Exactly solvable pieces for the spin-1 Heisenberg model on a bond-depleted simple cubic lattice, J = (3/4, 1, 1/4, 1)

Spins 1 sit on an infinite simple cubic lattice with 1/3 of its bonds removed. Its 3D cell has four sites (A, B1, B2, C), and B1(0,1,0) is B1 shifted by (0,1,0) cells. Each cell's eight bonds form four symmetry classes:
class 1, J₁ = 3/4: B1–B1(0,1,0), B2–B2(1,0,0) (making chains)
class 2, J₂ = 1: A–A(1,0,0), A–A(0,1,0) (making sheets)
class 3, J₃ = 1/4: A–B1, A–B2(0,0,1) (making three-site paths)
class 4, J₄ = 1: B1–C, B2–C (making three-site paths)
H = Σ J Sᵢ·Sⱼ counts each bond once, with ħ = 1. Bound the ground-state energy per site, e.

Decimal bounds are rounded outwards (lower ones down, upper ones up). Gaps and percentages come from the printed numbers.

Let cₖ be the mean of ⟨S·S⟩ over class k. The classes have 1/2, 1/2, 1/2 and 1/2 bonds per site, so e = (3/8)c₁ + (1/2)c₂ + (1/8)c₃ + (1/2)c₄. An operator inequality on a small piece, averaged over its symmetry copies, constrains c₁, c₂, c₃ and c₄ in any state. Minimizing e under such constraints gives a lower bound. A piece's sites are numbered as listed, and a sum of spins shares its letter with its quantum number.

Single bonds allow −2 ≤ c₁, c₂, c₃, c₄ ≤ 1, so e ≥ −3, with the optimum c = (−2, −2, −2, −2).

Stars.
(a) On the two-arm star {C, B1, B2}, K = S₂+S₃ and T = S₁+K give S₁·K = (1/2)T(T+1) − (1/2)K(K+1) − 1, with minimum −3 at (K, T) = (2, 1) (next −2 at (1, 0), then −1 at (1, 1) and (2, 2)). Its two bonds of class 4 give 2c₄ ≥ −3, which the last optimum's −4 violates.
(b) On the three-arm star {B1, C, B1(0,1,0), B1(0,−1,0)}, K = S₂+S₃+S₄ and T = S₁+K give S₁·K = (1/2)T(T+1) − (1/2)K(K+1) − 1, with minimum −4 at (K, T) = (3, 2) (next −3 at (2, 1), then −2 at (1, 0)). Its bonds 1–3, 1–4 (class 1) and 1–2 (class 4) give 2c₁ + c₄ ≥ −4, which the last optimum's −6 violates.
(c) On the four-arm star {A, A(1,0,0), A(−1,0,0), A(0,1,0), A(0,−1,0)}, K = S₂+S₃+S₄+S₅ and T = S₁+K give S₁·K = (1/2)T(T+1) − (1/2)K(K+1) − 1, with minimum −5 at (K, T) = (4, 3) (next −4 at (3, 2), then −3 at (2, 1)). Its four bonds of class 2 give 4c₂ ≥ −5, which the last optimum's −8 violates.
(d) The four-arm star {B1, A, C, B1(0,1,0), B1(0,−1,0)} has the levels of (c). Its bonds 1–4, 1–5 (class 1), 1–2 (class 3) and 1–3 (class 4) give 2c₁ + c₃ + c₄ ≥ −5, which the last optimum's −8 violates.
By (a), (b), (c) and (d), e = (5/32)(2c₄) + (1/16)(2c₁ + c₄) + (1/8)(4c₂) + (1/8)(2c₁ + c₃ + c₄) ≥ −15/32 − 1/4 − 5/8 − 5/8 = −63/32, now at c = (−5/4, −5/4, −1, −3/2).

Complete multipartite pieces.
(e) On the square {A, B1(0,1,0), B1, A(0,1,0)} (opposite corners first), K = S₁+S₂, L = S₃+S₄ and T = K+L give K·L = (1/2)T(T+1) − (1/2)L(L+1) − (1/2)K(K+1), with minimum −6 at (K, L, T) = (2, 2, 0) (next −5 at (2, 2, 1)). Its bonds 2–3 (class 1), 1–4 (class 2) and 1–3, 2–4 (class 3) give c₁ + c₂ + 2c₃ ≥ −6, which the last optimum's −9/2 satisfies.
They gain nothing, as c = (−5/4, −5/4, −1, −3/2) still satisfies both inequalities kept for these pieces. The other is 4c₂ ≥ −6, from equal weights on the square {A, A(1,1,0), A(1,0,0), A(0,1,0)} (opposite corners first).

Trial states give upper bounds.
Put B1 and B2 down and A and C up, reversing with each step along the first or second axis. Then 2 of 2, 2 of 2, 2 of 2 and 2 of 2 bonds are antiparallel, so c = (−1, −1, −1, −1) and e ≤ −3/2 = −1.5.
On each antiparallel bond of class 1, 2 or 4, with i up and j down, now apply exp(−2iθ SˣᵢSʸⱼ), and write s = sin θ, u = cos θ. These gates commute, and a partner of spin S shortens a site's mean spin by u^(2S). Summing 2S over a site's partners gives m = 8 (A), 6 (B1, B2) and 4 (C). With g = uᵐ⁻¹, a gated bond's ⟨S·S⟩ is multiplied by gᵢgⱼ + s(gᵢ + gⱼ), and any other's by u^(2S) for each partner that its ends don't share:
  c₁ = −u¹⁰ − 2su⁵
  c₂ = −u¹⁴ − 2su⁷
  c₃ = −u¹⁴
  c₄ = −u⁸ − su³ − su⁵
At s = 0.15, c ≈ (−1.17586, −1.12977, −0.85274, −1.19966) and e ≤ −1.7122.

Each row keeps the pieces above it, except in the last column. Gaps run from the exact fractions above to the −1.7122 of the gated state, relative to its magnitude.
pieces added | inequalities kept for these pieces (the strongest for each left side) | e ≥ | gap | e ≥ from these and single bonds
single bonds | 8 | −3.0000 | 75% | −3.0000
stars | 15 | −1.9688 | 15% | −1.9688
complete multipartite pieces | 2 | −1.9688 | 15% | −2.6563
The last column also rests on:
  for complete multipartite pieces, e = (5/16)c₁ + (1/2)c₄ + (1/16)(c₁ + c₂ + 2c₃) + (7/64)(4c₂) ≥ −5/8 − 1 − 3/8 − 21/32 = −85/32
Of the inequalities kept in all rows together, eleven aren't printed above, as no bound in the table needs them.

So −1.9688 ≤ e ≤ −1.7122. The gated state leaves slack 0.6007 in (a), 0.4486 in (b), 0.4809 in (c) and 0.5959 in (d). Multiplied by 5/32, 1/16, 1/8 and 1/8, that is 37%, 11%, 23% and 29% of the gap of 0.2566. With e ≤ −1.7122, single bonds and the lettered inequalities force −1.661 ≤ c₁ ≤ −0.232; −1.250 ≤ c₂ ≤ −0.736; −1.500 ≤ c₄ ≤ −0.679.

Varying J₃ alone also uses:
  c₂ + 2c₃ ≥ −4, from equal weights on the three-arm star {A, B1, A(1,0,0), B2(0,0,1)}
  4c₂ + 2c₃ ≥ −7, from equal weights on the six-arm star {A, B1, A(1,0,0), A(−1,0,0), A(0,1,0), A(0,−1,0), B2(0,0,1)}
The bound is then a broken line:
J₃ | optimal c | e ≥
0 to 7/8 | (−5/4, −5/4, −1, −3/2) | −59/32 − (1/2)J₃
7/8 to 2 | (−1, −1, −3/2, −3/2) | −13/8 − (3/4)J₃